Frustrating spins 1 and 3/2 on a tetrahedron with a dangling site on each vertex

Sites 1, 3, 5, 6, 7, 8 have spin s = 1; sites 2, 4 have spin s = 3/2. H = Σ J Sᵢ·Sⱼ over 10 bonds:
J = 2 on 2–6, 4–8
J = 1 on 1–2, 1–4, 1–5, 2–3, 3–4, 3–7
J = x on 1–3, 2–4
As x rises from 0, bound the first point x* at which the ground state's total spin changes.

Bounds are rounded outwards (lower ones down, upper ones up), and the intercepts and slopes of the states' lines are rounded up. Percentages come from the printed bounds.

Write H = A + xB. For x ≤ 0, Lieb–Mattis applies to the sublattices {1,3,6,8} and {2,4,5,7}, of spins 4×1 = 4 and 2×3/2 + 2×1 = 5, so S = 1. Let E be the lowest energy with S = 1, and F that of the other 9 sectors. Certified diagonalization (0.2 s) gives, at x = 0:
S | multiplets | energy ≥ | slope ⟨B⟩ ≤
0 | 120 | −18.009 | 2.406
1 | 316 | −18.624 | 2.521
2 | 405 | −17.541 | 2.657
3 | 379 | −15.844 | 2.774
4 | 280 | −13.292 | 2.876
The 5 sectors left out have energy ≥ −9.768.

Split B into solvable pieces:
  S₁·S₃ ≥ −1×(1 + 1) = −2
  S₂·S₄ ≥ −(3/2)×(3/2 + 1) = −3.75
So B ≥ −2 − 3.75 = −5.75. By Weyl, F ≥ −18.009 − 5.75x while E's state at x = 0 gives E ≤ −18.623 + 2.521x, so x* ≥ 0.614/8.271 ≥ 0.0742.

E and F are concave, so they lie above their chords and below their states' lines ⟨A⟩ + x⟨B⟩. The spin holds while one of E's lines is under F's chords, and has changed once one of F's lines is under E's chords. A coarse scan first finds the spin changed at x = 1, so start there.
x = 1: E ≥ −16.82 with line −17.194 + 0.375x, and F ≥ −17.273 (S = 0) with line −14.155 − 3.117x.
  −18.623 + 2.521x minus F's chord is −0.614 at 0 and 1.171 at 1, so x* ≥ 1×0.614/1.785 ≥ 0.34.
  −14.155 − 3.117x minus E's chord is 4.469 at 0 and −0.452 at 1, so x* ≤ 1×4.469/4.921 ≤ 0.91.
x = 0.5: E ≥ −17.485 with line −18.464 + 1.96x, and F ≥ −16.948 (S = 0) with line −17.82 + 1.746x.
  [0, 0.5] is safe: at worst, where two of E's lines meet at 0.159/0.561, −17.908 < −17.408.
  −18.464 + 1.96x minus F's chord is −0.536 at 0.5 and 0.769 at 1, so x* ≥ 0.5 + 0.5×0.536/1.305 ≥ 0.70.
  −14.155 − 3.117x minus E's chord is 1.7715 at 0.5 and −0.452 at 1, so x* ≤ 0.5 + 0.5×1.7715/2.2235 ≤ 0.90.
x = 0.8: E ≥ −16.992 with line −17.993 + 1.254x, and F ≥ −16.696 (S = 0) with line −14.591 − 2.63x.
  [0.5, 0.8] is safe: at worst, at 0.8, −16.989 < −16.696.
  −17.993 + 1.254x minus F's chord is −0.2938 at 0.8 and 0.534 at 1, so x* ≥ 0.8 + 0.2×0.2938/0.8278 ≥ 0.870.
  −14.591 − 2.63x minus E's chord is 0.297 at 0.8 and −0.401 at 1, so x* ≤ 0.8 + 0.2×0.297/0.698 ≤ 0.886.
x = 0.89: E ≥ −16.8927 with line −17.7125 + 0.9214x, and F ≥ −16.943 (S = 0) with line −14.395 − 2.8628x.
  −17.7125 + 0.9214x minus F's chord is −0.27938 at 0.8 and 0.050546 at 0.89, so x* ≥ 0.8 + 0.09×0.27938/0.329926 ≥ 0.8762.
  −14.395 − 2.8628x minus E's chord is 0.30676 at 0.8 and −0.050192 at 0.89, so x* ≤ 0.8 + 0.09×0.30676/0.356952 ≤ 0.8774.

So 0.8762 ≤ x* ≤ 0.8774. The width is 0.14% of the lower end, and Weyl's bound reached 8.5% of that end. To first order in x, S = 0 would cross at (−18.009 + 18.624)/(2.521 − 2.406) ≈ 5.35. Classical spins start to cant near 0.667. Further diagonalization finds a ground state with S = 0 at x = 0.88, 1, 1.5, 2, 3, 5 and 10.